Kambe's coupling scheme for a Heisenberg magnet on a tetrahedron

Site i has spin sᵢ and spin vector Sᵢ (ħ = 1). Find the lowest eigenvalue E₀, and the fields h at which the magnetization jumps when −hΣᵢ Sᵢᶻ is added, for
  (a) H = −2S₁·S₂ + 2S₁·S₃ + 2S₁·S₄ + 2S₂·S₃ + 2S₂·S₄ + S₃·S₄, with all spins 1/2
  (b) H = 3S₁·S₂ + 3S₁·S₃ + 3S₁·S₄ + 3S₂·S₃ + 3S₂·S₄ − S₃·S₄, with all spins 1
  (c) H = −S₁·S₂ + 2S₁·S₃ + 2S₁·S₄ + 2S₂·S₃ + 2S₂·S₄ + 2S₃·S₄, with all spins 2
  (d) H = 4S₁·S₂ + 2S₁·S₃ + 2S₁·S₄ + 2S₂·S₃ + 2S₂·S₄ + 3S₃·S₄, with all spins 1

(a) Let A = S₁ + S₂, B = S₃ + S₄, S = A + B. Then
  H = −2S₁·S₂ + S₃·S₄ + 2A·B = −2A² − (1/2)B² + S² + 3/4.
These squares commute, a group of spin p has the square p(p + 1), and only the triangle rule ties their spins. For each spin of each group, keep the least sum of the terms within it, with the spins of its two parts that reach it:
  For A, spin 0 gives 0; 1 gives −4
  For B, spin 0 gives 0; 1 gives −1
  For S, spin 0 from (1, 1) gives −4 − 1 = −5; 1 from (1, 1) gives −4 − 1 + 2 = −3; 2 from (1, 1) gives −4 − 1 + 6 = 1

So E₀ = −5 + 3/4 = −17/4, at total spin 0. Every square is at its own optimum. The slopes of the lower convex hull of the last line are the fields: the magnetization jumps to 1 at h = 2 and to 2 at h = 4.

(b) With the same groups,
  H = 3S₁·S₂ − S₃·S₄ + 3A·B = −2B² + (3/2)S² − 4.
The least partial sums are
  For A, spin 0 gives 0; 1 gives 0; 2 gives 0
  For B, spin 0 gives 0; 1 gives −4; 2 gives −12
  For S, spin 0 from (2, 2) gives −12; 1 from (1, 2) gives −12 + 3 = −9; 2 from (0, 2) gives −12 + 9 = −3; 3 from (1, 2) gives −12 + 18 = 6; 4 from (2, 2) gives −12 + 30 = 18

So E₀ = −12 − 4 = −16, at total spin 0. Every square is at its own optimum. The magnetization jumps to 1 at h = 3, to 2 at h = 6, to 3 at h = 9 and to 4 at h = 12.

(c) With the same groups,
  H = −S₁·S₂ + 2S₃·S₄ + 2A·B = −(3/2)A² + S² − 6.
The least partial sums are
  For A, spin 0 gives 0; 1 gives −3; 2 gives −9; 3 gives −18; 4 gives −30
  For B, spin 0 gives 0; 1 gives 0; 2 gives 0; 3 gives 0; 4 gives 0
  For S, spin 0 from (4, 4) gives −30; 1 from (4, 3) gives −30 + 2 = −28; 2 from (4, 2) gives −30 + 6 = −24; 3 from (4, 1) gives −30 + 12 = −18; 4 from (4, 0) gives −30 + 20 = −10; 5 from (4, 1) gives −30 + 30 = 0; 6 from (4, 2) gives −30 + 42 = 12; 7 from (4, 3) gives −30 + 56 = 26; 8 from (4, 4) gives −30 + 72 = 42

So E₀ = −30 − 6 = −36, at total spin 0. Every square is at its own optimum. The magnetization jumps to 1 at h = 2, to 2 at h = 4, to 3 at h = 6, to 4 at h = 8, to 5 at h = 10, to 6 at h = 12, to 7 at h = 14 and to 8 at h = 16.

(d) With the same groups,
  H = 4S₁·S₂ + 3S₃·S₄ + 2A·B = A² + (1/2)B² + S² − 14.
The least partial sums are
  For A, spin 0 gives 0; 1 gives 2; 2 gives 6
  For B, spin 0 gives 0; 1 gives 1; 2 gives 3
  For S, spin 0 from (0, 0) gives 0; 1 from (0, 1) gives 1 + 2 = 3; 2 from (0, 2) gives 3 + 6 = 9; 3 from (1, 2) gives 2 + 3 + 12 = 17; 4 from (2, 2) gives 6 + 3 + 20 = 29

So E₀ = −14, at total spin 0. Every square is at its own optimum. The magnetization jumps to 1 at h = 3, to 2 at h = 6, to 3 at h = 8 and to 4 at h = 12.